Order of two Bloch levels at Γ in a triclinic lattice with space group P1̄

A particle in the infinite continuum has H = −∇² + V, with

V = −0.6 C₁ + 0.8 C₂ − 0.5 C₃
C₁ = cos x
C₂ = cos y
C₃ = cos(x − y + z)

The coordinates are the phases bᵢ·r of the cell's reciprocal basis, so ∇² = ∂x² + 0.5∂x∂y + 0.25∂x∂z + 1.25∂y² + 0.75∂y∂z + 1.5∂z², with energies in units of ħ²b₁²/2m. Reciprocal vectors G = (h, j, l) have integer entries, and |G|² = h² + 0.5hj + 0.25hl + 1.25j² + 0.75jl + 1.5l².

At Bloch vector k = (0, 0, 0), sector A is even under (x, y, z) → (−x, −y, −z). Sector B is odd under (−x, −y, −z). Bound their lowest levels, E_A and E_B, and Δ = E_B − E_A.

Bounds are rounded outwards (lower ones down, upper ones up). Percentages, and bounds on Δ for this V, come from the printed numbers.

Term by term, V ≥ v = −(0.6×1 + 0.8×1 + 0.5×1) = −1.9.

Sector A has symmetrized waves of kinetic energy 0, 1, 1.25, …, of which nine are needed.

function | kinetic energy t | mean square
f₁ = 1 | 0 | 1
f₂ = cos x | 1 | 1/2
f₃ = cos y | 1.25 | 1/2
f₄ = cos(x − y) | 1.75 | 1/2
f₅ = cos(x + y) | 2.75 | 1/2
f₆ = cos(x + z) | 2.75 | 1/2
f₇ = cos(x − y + z) | 2.75 | 1/2
f₈ = cos 2y | 5 | 1/2
f₉ = cos(x − 2y + z) | 5.25 | 1/2

C₁f₁ = f₂
C₂f₁ = f₃
C₃f₁ = f₇
Vf₁ = −0.6 f₂ + 0.8 f₃ − 0.5 f₇
C₁f₃ = (1/2) f₄ + (1/2) f₅
C₂f₃ = (1/2) f₁ + (1/2) f₈
C₃f₃ = (1/2) f₆ + (1/2) f₉
Vf₃ = 0.4 f₁ − 0.3 f₄ − 0.3 f₅ − 0.25 f₆ + 0.4 f₈ − 0.25 f₉

So f₁ has energy θ = 0, and squared couplings (after normalization) w₂ = 0.6²/2 = 0.18, w₃ = 0.8²/2 = 0.32 and w₇ = 0.5²/2 = 0.125. Orthogonal to f₁ and f₃, H ≥ t + v ≥ 1 − 1.9 = −0.9. So E = −1.11 is a lower bound if the Schur complement of H − E on f₁ and f₃ is nonnegative. Each other function lowers that by at most the product of its couplings over t + v − E, which leaves [[a, b], [b, c]], with
a = 1.11 − 0.18/0.21 − 0.125/1.96 ≥ 0.189
c = 1.18 − 0.045/0.96 − 0.07625/1.96 − 0.08/4.21 − 0.03125/4.46 ≥ 1.068
b = 0.4
As a > 0 and ac ≥ b², E_A ≥ −1.11. From above, f₁ + u f₃ has energy (0.8 u + 0.625 u²)/(1 + 0.5 u²), and u = −0.54 gives E_A ≤ −0.21.

Sector B starts at t = 1, 1.25, 1.5, …, of which eleven are needed.

function | t | mean square
g₁ = sin x | 1 | 1/2
g₂ = sin y | 1.25 | 1/2
g₃ = sin z | 1.5 | 1/2
g₄ = sin(x − y) | 1.75 | 1/2
g₅ = sin(y − z) | 2 | 1/2
g₆ = sin(x + y) | 2.75 | 1/2
g₇ = sin 2x | 4 | 1/2
g₈ = sin(2x − y) | 4.25 | 1/2
g₉ = sin(x − 2y) | 5 | 1/2
g₁₀ = sin(2x − y + z) | 5.5 | 1/2
g₁₁ = sin(2x − 2y + z) | 7.5 | 1/2

C₁g₁ = (1/2) g₇
C₂g₁ = (1/2) g₄ + (1/2) g₆
C₃g₁ = (1/2) g₅ + (1/2) g₁₀
Vg₁ = 0.4 g₄ − 0.25 g₅ + 0.4 g₆ − 0.3 g₇ − 0.25 g₁₀
C₁g₄ = −(1/2) g₂ + (1/2) g₈
C₂g₄ = (1/2) g₁ + (1/2) g₉
C₃g₄ = −(1/2) g₃ + (1/2) g₁₁
Vg₄ = 0.4 g₁ + 0.3 g₂ + 0.25 g₃ − 0.3 g₈ + 0.4 g₉ − 0.25 g₁₁

Here θ = 1, and w₄ = 0.4² = 0.16, w₅ = 0.25² = 0.0625, w₆ = 0.4² = 0.16, w₇ = 0.3² = 0.09 and w₁₀ = 0.25² = 0.0625. Keeping g₁ and g₄, with E = −0.7 below 1.25 − 1.9:
a = 1.7 − 0.0625/0.8 − 0.16/1.55 − 0.09/2.8 − 0.0625/4.3 ≥ 1.471
c = 2.45 − 0.09/0.05 − 0.0625/0.3 − 0.09/3.05 − 0.16/3.8 − 0.0625/6.3 ≥ 0.36
b = 0.4
As a > 0 and ac ≥ b², E_B ≥ −0.7. From above, g₁ + u g₄ has energy (1 + 0.8 u + 1.75 u²)/(1 + u²), and u = −0.43 gives E_B ≤ 0.83.

So far −0.49 ≤ Δ ≤ 1.94, which leaves the order open. Now let P project on a sector's n functions of least kinetic energy, listed above or not. Ritz's upper bound ignores the rest. Schur's lower bound keeps the couplings to them, but lowers V to −1.9 among them. Aronszajn's lowers W = V + 1.9 ≥ 0 to WP(PWP)⁻¹PW, and also bounds the second level, which Temple's inequality needs.

sector | n | Ritz (upper) | Schur | Aronszajn | Temple | (upper − best lower)/splitting | time
A | 1 | 0.00 | −1.22 | −1.04 | no bound | 101% | 4 ms
A | 3 | −0.33 | −0.62 | −0.54 | no bound | 20% | 4 ms
A | 7 | −0.36 | −0.51 | −0.48 | −0.59 | 12% | 4 ms
A | 19 | −0.4242 | −0.4333 | −0.4325 | −0.4548 | 0.81% | 4 ms
A | 43 | −0.43041 | −0.43061 | −0.43060 | −0.43187 | 0.018% | 8 ms
A | 96 | −0.4305729 | −0.4305757 | −0.4305757 | −0.4306069 | 0.00027% | 20 ms
B | 1 | 1.00 | −0.66 | −0.66 | no bound | 161% | 2 ms
B | 3 | 1.00 | −0.43 | −0.23 | no bound | 120% | 3 ms
B | 9 | 0.659 | 0.543 | 0.559 | −0.186 | 9.7% | 3 ms
B | 20 | 0.610 | 0.592 | 0.592 | 0.420 | 1.8% | 4 ms
B | 45 | 0.59773 | 0.59732 | 0.59734 | 0.58866 | 0.038% | 8 ms
B | 100 | 0.5974019 | 0.5973917 | 0.5973918 | 0.5970139 | 0.00098% | 17 ms

Hence 1.0279647 ≤ Δ ≤ 1.0279776, and A is lower. Among all the levels at this k (uncertified), E_A is band 1 and E_B is band 2.

First-order perturbation theory gives Δ = 1. Second order gives 0 − 0.18/1 − 0.32/1.25 − 0.125/2.75 ≈ −0.48145 for A, which is provably too low, by about 4.9% of |Δ|. For B it gives 1 − 0.16/0.75 − 0.0625/1 − 0.16/1.75 − 0.09/3 − 0.0625/4.5 ≈ 0.58885, which is provably too low, by about 0.83% of |Δ|.

By Hellmann–Feynman, ⟨C⟩ is a level's slope in that term's amplitude. Every term has mean 0 in f₁ and g₁. The means in the converged states are uncertified, and the last column is proved.

term | mean in state A | in state B | Δ without the term
C₁ | 0.48 | 0.20 | [0.921, 0.922]
C₂ | −0.50 | −0.55 | [1.09, 1.10]
C₃ | 0.19 | 0.39 | [1.09, 1.10]